Classical Heisenberg spins on the kagome strip, with J₁, J₁′, J₁″ and J₂

The infinite kagome strip has sites (0,1) of type A and (−1,0), (1,0), (−1,2), (1,2) of type B, repeated with period (4,0), with metric R² = x² + 3y². Each site has a classical unit vector S in three dimensions, and H = Σ J Sᵢ·Sⱼ, counting each pair once, with couplings labelled by symmetry class.

class | R² | example | pairs per site
1 | 4 | (0,1) to (1,0), A–B | 4/5
1′ | 4 | (1,0) to (3,0), B–B | 2/5
1″ | 4 | (−1,0) to (1,0), B–B | 2/5
2 | 12 | (0,1) to (3,0), A–B | 4/5

Bound the ground-state energy per site, E₀, for (J₁, J₁′, J₁″, J₂) = (3, 3, 2, 1), (−6, 5, 6, 2), (12, −6, −4, −3) and (−4, 2, 4, −1).

Decimal bounds are rounded outwards (lower ones down, upper ones up). Gaps come from the printed bounds.

The Luttinger–Tisza method relaxes |S| = 1 on every site to ⟨|S|²⟩ = 1 on average. The energy is then a quadratic form in Fourier modes, so E₀ ≥ min λ(k), where λ is the lowest eigenvalue of Λ = ½ Σ J e^(ik·r), summed over the separations r from one sublattice to another. Here k·r = ux, and the sublattices are those of (0,1), (1,0), (−1,0), (1,2) and (−1,2). The nonzero upper entries are
Λ₁₂ = Λ₁₄ = (1/2)J₁ e^(iu) + (1/2)J₂ e^(−3iu)
Λ₁₃ = Λ₁₅ = (1/2)J₁ e^(−iu) + (1/2)J₂ e^(3iu)
Λ₂₃ = Λ₄₅ = (1/2)J₁′ e^(2iu) + (1/2)J₁″ e^(−2iu)

Symmetric points of the zone, with some exact eigenvalues, are:
k₁ = 0°: (−J₁′ − J₁″)/2 (×2), (J₁′ + J₁″)/2, and two more
k₂ = 45°: (J₁′ − J₁″)/2 (×2), (J₁″ − J₁′)/2, and two more

For (3, 3, 2, 1), in terms of each class's mean C = ⟨Sᵢ·Sⱼ⟩, the energy per site is E = (12/5)C₁ + (6/5)C₁′ + (4/5)C₁″ + (4/5)C₂ ≥ −26/5. A squared sum of the spins a, b, c, … of a cluster is never negative, and averaging it over the cluster's symmetry images constrains these means. Brackets give the classes of its pairs. Elaborate squares can do better than simple ones, but are listed only where they match the best bound from λ.
On the equilateral triangle a (−1,0), b (1,0), c (0,1) [ac, bc in class 1; ab in 1″], L₁ = ⟨|a + b + c|²⟩ = 3 + 4C₁ + 2C₁″ ≥ 0.
On the triangle a (1,0), b (3,0), c (0,1) [ac in 1; ab in 1′; bc in 2], L₂ = ⟨|a + b + c|²⟩ = 3 + 2C₁ + 2C₁′ + 2C₂ ≥ 0. So E + 14/5 = (2/5)L₁ + (2/5)L₂ + (2/5)(1 + C₁′) ≥ 0.
In floating point, λ = −2.9408, −2.2656 at the symmetric points. The least found is −2.9408, at k₁. That is weaker than the bound so far. The eigenvector at 0° would need |S|² in about the ratio 1 : 0.14 : 0.14 : 0.14 : 0.14 on the sublattices.
Lyons and Kaplan fix ⟨|S|²⟩ on each type of site, so a shift of Λ’s diagonal that sums to zero costs unit spins nothing. Adding 3/5 on A and −3/20 on B lifts the least λ to −2.6598, at k = 4.1°. A grid of N steps along each reciprocal period misses at most B(2π/N)²/8, where B sums bounds on Λ's second derivatives in those phases. With B = 3/2, the grid N = 8192 (refined only where needed, in interval arithmetic) has the least λ = −2.6598, and so proves E₀ ≥ −2.6599.
Coplanar spins at azimuth k·r + φ on the site at r (one φ for each sublattice), with k = 4°, φ = (0°, 114.3°, −114.3°, 114.3°, −114.3°), all at polar angle 90° (as whenever none is given), have C = (−0.47409, −0.75927, −0.55048, −0.21303) and E ≤ −2.6597. So −2.6599 ≤ E₀ ≤ −2.6597. Relative to the size of the upper bound, the gaps were 96% (bonds), 5.3% (squares) and 0.0075% (Lyons–Kaplan, all from the grid and rounding).

For (−6, 5, 6, 2), E = −(24/5)C₁ + 2C₁′ + (12/5)C₁″ + (8/5)C₂ ≥ −54/5.
On the sites of L₁, ⟨|2c − a − b|²⟩ = 6 − 8C₁ + 2C₁″, so L₃ = 3 − 4C₁ + C₁″ ≥ 0.
On the sites of L₁, L₄ = ⟨|a + b − c|²⟩ = 3 − 4C₁ + 2C₁″ ≥ 0.
On the sites of L₂, ⟨|a + 2b + c|²⟩ = 6 + 2C₁ + 4C₁′ + 4C₂, so L₅ = 3 + C₁ + 2C₁′ + 2C₂ ≥ 0. So E + 7 = (2/5)L₃ + L₄ + (4/5)L₅ + (2/5)(1 + C₁′) ≥ 0.
Here λ = −11/2, −7.7539 at the symmetric points. The least found is −7.7539, at k₂. That is weaker than the bound so far. The eigenvector at 45° would need |S|² in about the ratio 1 : 0.23 : 0.23 : 0.23 : 0.23 on the sublattices.
Adding 98/25 on A and −49/50 on B lifts the least λ to −6.7770, at k = 24.5°. With B = 3, the grid N = 8192 has the least λ = −6.77698, and so proves E₀ ≥ −6.7770.
Coplanar spins with k = 24.4°, φ = (0°, −77.3°, 77.3°, −77.3°, 77.3°) have C = (0.60321, −0.91775, −0.27228, −0.87036) and E ≤ −6.7769. So −6.7770 ≤ E₀ ≤ −6.7769. The gaps were 59% (bonds), 3.3% (squares) and 0.0015% (Lyons–Kaplan, all from the grid and rounding).

For (12, −6, −4, −3), E = (48/5)C₁ − (12/5)C₁′ − (8/5)C₁″ − (12/5)C₂ ≥ −16.
On the sites of L₂, L₆ = ⟨|a − b + c|²⟩ = 3 + 2C₁ − 2C₁′ − 2C₂ ≥ 0. So E + 62/5 = (6/5)L₆ + (36/5)(1 + C₁) + (8/5)(1 − C₁″) ≥ 0.
Here λ = −11.8408, −14.5083 at the symmetric points. The least found is −14.5083, at k₂. That is weaker than the bound so far. The eigenvector at 45° would need |S|² in about the ratio 1 : 0.23 : 0.23 : 0.23 : 0.23 on the sublattices.
Adding 25/2 on A and −25/8 on B lifts the least λ to −23/2, at k₁ and k₂. With B = 39/8, the grid N = 8192 has the least λ = −23/2, and so proves E₀ ≥ −11.5001.
Coplanar spins with k = 25.7°, φ = (0°, 162.9°, −162.9°, 162.9°, −162.9°) have C = (−0.98876, 0.07672, 0.95528, 0.07324) and E ≤ −11.3804. Coplanar spins with k = 45°, φ = (0°, 135°, −135°, 135°, −135°) and polar angles (55.8°, 138.6°, 138.6°, 138.6°, 138.6°) have C = (−0.96858, 0.12533, 1, 0.12533) and E ≤ −11.4999. So −11.5001 ≤ E₀ ≤ −11.4999. The gaps were 39% (bonds), 7.8% (squares) and 0.0017% (Lyons–Kaplan, all from the grid and rounding).

For (−4, 2, 4, −1), E = −(16/5)C₁ + (4/5)C₁′ + (8/5)C₁″ − (4/5)C₂ ≥ −32/5.
On the sites of L₂, L₇ = ⟨|a + b − c|²⟩ = 3 − 2C₁ + 2C₁′ − 2C₂ ≥ 0. So E + 17/5 = (3/5)L₄ + (2/5)L₇ + (2/5)(1 + C₁″) ≥ 0.
Here λ = −3.7202, −2.5414 at the symmetric points. The least found is −3.7202, at k₁. That is weaker than the bound so far. The eigenvector at 0° would need |S|² = (3.2184, 0.4454, 0.4454, 0.4454, 0.4454) on the sublattices.
Adding 24/25 on A and −6/25 on B lifts the least λ to −3.2449, at k = 2.7°. With B = 13/8, the grid N = 8192 has the least λ = −3.2449, and so proves E₀ ≥ −3.2450.
Coplanar spins with k = 2.7°, φ = (0°, 64.5°, −64.5°, 64.5°, −64.5°) have C = (0.3875, −0.5534, −0.6997, 0.5534) and E ≤ −3.2449. So −3.2450 ≤ E₀ ≤ −3.2449. The gaps were 97% (bonds), 4.8% (squares) and 0.0031% (Lyons–Kaplan, all from the grid and rounding).